Weighted cluster bounds for the Hubbard model on the stub chain at n = 1

Spin-½ electrons move on an infinite one-dimensional lattice with sites A, B and C in each cell. Each cell's bonds, with the far end's cell offset in brackets, are of two types:
  α (backbone): A–B, B–A(1), with t = 1
  β (stubs): A–C, with t = 2
Coordination numbers are 3 for A, 2 for B, and 1 for C.

  H = −Σ_bonds t T_ij + Σ_sites (U/2) q_i²,

with T_ij = Σ_σ (c†_iσ c_jσ + h.c.) and q_i = n_i − 1. Here U = 8. There is n = 1 electron per site, and e is the ground-state energy per site. How well do clusters of 2 to 8 sites, and stars, bound e from below?

Bounds are rounded outwards (lower ones down, upper ones up), and levels are rounded down unless marked “about”. Unless stated otherwise, gaps and percentages come from the printed numbers.

Single bonds. Sharing each site's terms equally among its bonds writes H as a sum of two-site operators h.
  α, 2 per cell (1 = A, 2 = B): h = −T_12 + (4/3) q_1² + 2 q_2². Its covalent and even ionic singlets form [[0, −2], [−2, 10/3]]. With N = 0 to 4 electrons the lowest levels are 10/3, 5/3 − (1/3)√10 ≥ 0.6125, 5/3 − (1/3)√61 ≥ −0.9368, 5/3 − (1/3)√10 ≥ 0.6125 and 10/3.
  β, 1 per cell (1 = A, 2 = C): h = −2 T_12 + (4/3) q_1² + 4 q_2². Its covalent and even ionic singlets form [[0, −4], [−4, 16/3]]. The levels are 16/3, 8/3 − (2/3)√13 ≥ 0.2629, 8/3 − (4/3)√13 ≥ −2.1408, 8/3 − (2/3)√13 ≥ 0.2629 and 16/3.
The minima add, so e ≥ [2 × (−0.9368) − 2.1408]/3 ≥ −1.3382.

Stars. Give each site its own terms and half of each of its bonds. Its neighbours then enter through a single orbital 2, with hopping ½√(Σt²).
  A: Σt² = 2 × 1² + 2², so h = −√1.5 T_12 + 4 q_1², with lowest levels 4, 2 − 0.5√22 ≥ −0.3453, 2 − √10 ≥ −1.1623, 2 − 0.5√22 ≥ −0.3453 and 4 for N = 0 to 4.
  B: Σt² = 2 × 1², so h = −√0.5 T_12 + 4 q_1², with lowest levels 4, 2 − 1.5√2 ≥ −0.1214, 2 − √6 ≥ −0.4495, 2 − 1.5√2 ≥ −0.1214 and 4 for N = 0 to 4.
  C: Σt² = 2², so h = −T_12 + 4 q_1², with lowest levels 4, 2 − √5 ≥ −0.2361, 2 − 2√2 ≥ −0.8285, 2 − √5 ≥ −0.2361 and 4 for N = 0 to 4.
So e ≥ [−1.1623 − 0.4495 − 0.8285]/3 ≥ −0.8135.

Upper bounds come from trial states. Uncorrelated sites, filled at random so as to minimize just the on-site terms, have energy 0. A Hartree–Fock state (local spins up to 0.47, a net spin of 0.17 per site) gives e ≤ −0.48646. Matrix-product states of bond dimension 16 and 40 give e ≤ −0.65351 and −0.65352, the last with Sᶻ = 1/2 per cell. A gap is the distance from a lower bound to −0.65352, relative to the energy 0.65352 gained over the uncorrelated sites.

Anderson's clusters. Averaging a ground state over the lattice's symmetries keeps its energy and gives equivalent terms equal means. So if a cluster operator h has the same total coefficient, for each type of term, as one cell of H, then 3e = ⟨h⟩, which is at least the lowest level λ of h over all sectors of particle number and Sᶻ. Particle–hole symmetry makes a chemical potential unnecessary. A cluster's means refer to the lowest state of h, or to a mixture if there are several. The table gives the lower bound on e when each total is shared equally, and when the shares are optimized. Sites are named by position, so B1 is site B of cell 1.
row | sites | shape | bonds | largest sector | equal weights | optimized | gap | seconds
(a) | A0 B0 C0 | path | 1α 1β | 9 | −0.82405 | −0.82405 | 26% | <0.1
(b) | B0 A1 B1 C1 | star | 2α 1β | 36 | −0.69399 | −0.69399 | 6.2% | <0.1
(c) | A0 B0 C0 A1 C1 | path | 2α 2β | 100 | −0.71817 | −0.71817 | 9.9% | <0.1
(d) | A0 B0 A1 B1 C1 | tree | 3α 1β | 100 | −0.86795 | −0.67406 | 3.1% | 0.1
(e) | A0 B0 C0 A1 B1 C1 | tree | 3α 2β | 400 | −0.70056 | −0.66461 | 1.7% | 0.4
(f) | A0 B0 A1 B1 C1 A2 | tree | 4α 1β | 400 | −0.93841 | −0.67170 | 2.8% | 0.3
(g) | B0 A1 B1 C1 A2 B2 C2 | tree | 4α 2β | 1225 | −0.67699 | −0.65714 | 0.55% | 0.7
(h) | A0 B0 C0 A1 B1 C1 A2 C2 | tree | 4α 3β | 4900 | −0.68741 | −0.66149 | 1.2% | 10
With equal weights (c), (d), (e), (f) and (h) each lose to some smaller cluster. Optimized, (d) with 5 sites beats every equal-weight row.

Number the sites as listed, from 1. Row (d) has bonds α 12 23 34, β 35. Its optimized weights round to
  h = −0.24 T_12 − 1.12 T_23 − 0.64 T_34 − 2 T_35 − 0.04 q_1² + 4.04 q_3² + 3.92 q_2² + 0.08 q_4² + 4 q_5².
With 0, 1, 2, … electrons the lowest levels are about 12.00, 5.66, 0.97, −1.92, −2.024, −2.022, −2.024, −1.92, 0.97, 5.66, 12.00. The proved minimum gives e ≥ −2.02381/3 ≥ −0.67461. A separate certificate, not shown, has less rounded coefficients, and its own minimum over all particle numbers gives −0.67406.

Row (e) has bonds α 12 24 45, β 13 46. Its optimized weights round to
  h = −0.39 T_12 − 1.05 T_24 − 0.56 T_45 − 0.26 T_13 − 1.74 T_46 − 0.08 q_1² + 4.08 q_4² + 4.02 q_2² − 0.02 q_5² + 1.01 q_3² + 2.99 q_6².
The levels are about 12.00, 6.18, 1.81, −0.81, −1.88, −1.993, −1.994, −1.993, −1.88, −0.81, 1.81, 6.18, 12.00. The proved minimum gives e ≥ −1.99386/3 = −0.66462. A separate certificate with less rounded coefficients gives −0.66461.

Row (g) has bonds α 12 23 35 56, β 24 57. In its certificate, h is the sum over rows of the coefficient times the average of the operators.
operators | equal share | mean at equal shares (uncertified) | optimized coefficient, rounded
T_ij on α bonds, total −2:
  T_12, T_56 | 1/2 | 0.45 | −0.57
  T_23, T_35 | 1/2 | 0.44 | −1.43
q_i² on B, total 4:
  q_1², q_6² | 2/3 | 0.03 | −0.02
  q_3² | 1/3 | 0.06 | 4.02
The terms that leave no choice add −2(T_24 + T_57)/2 + 4(q_2² + q_5²)/2 + 4(q_4² + q_7²)/2.
The levels are about 12.00, 7.49, 4.26, 1.46, −0.47, −1.971, −1.972, −1.971, −1.972, −1.971, −0.47, 1.46, 4.26, 7.49, 12.00. The proved minimum gives e ≥ −1.97163/3 = −0.65721. A separate certificate with less rounded coefficients gives −0.65714. Equal weights let ⟨q_3²⟩ exceed ⟨q_1²⟩ by 0.03, and the optimum brings both to about 0.04.

Reweighting (g) gains 0.01985, or 85% of its gap at equal weights. By the unrounded bounds of separate runs, reweighting only q_i² gives 18% of that gain and only T_ij gives under 1%.

The gap 0.00362 of (g) splits among the terms of H by the difference of their uncertified means:
term | coefficient per site | mean in the bound | in the best trial state | part of the gap
T_ij on α bonds | −2/3 | 0.37465 | 0.35489 | 0.01317
T_ij on β bonds | −2/3 | 1.33289 | 1.34265 | −0.00651
q_i² on A | 4/3 | 0.17307 | 0.17118 | −0.00252
q_i² on B | 4/3 | 0.04279 | 0.04285 | 0.00008
q_i² on C | 4/3 | 0.14506 | 0.14459 | −0.00063
These approximate parts add up to 0.00359.

Result: −0.65714 ≤ e ≤ −0.65352, a gap of 0.55%. The lower bound comes from the separate certificate for row (g). The best mean-field energy found, −0.48646, is too high by 0.16706 to 0.17068.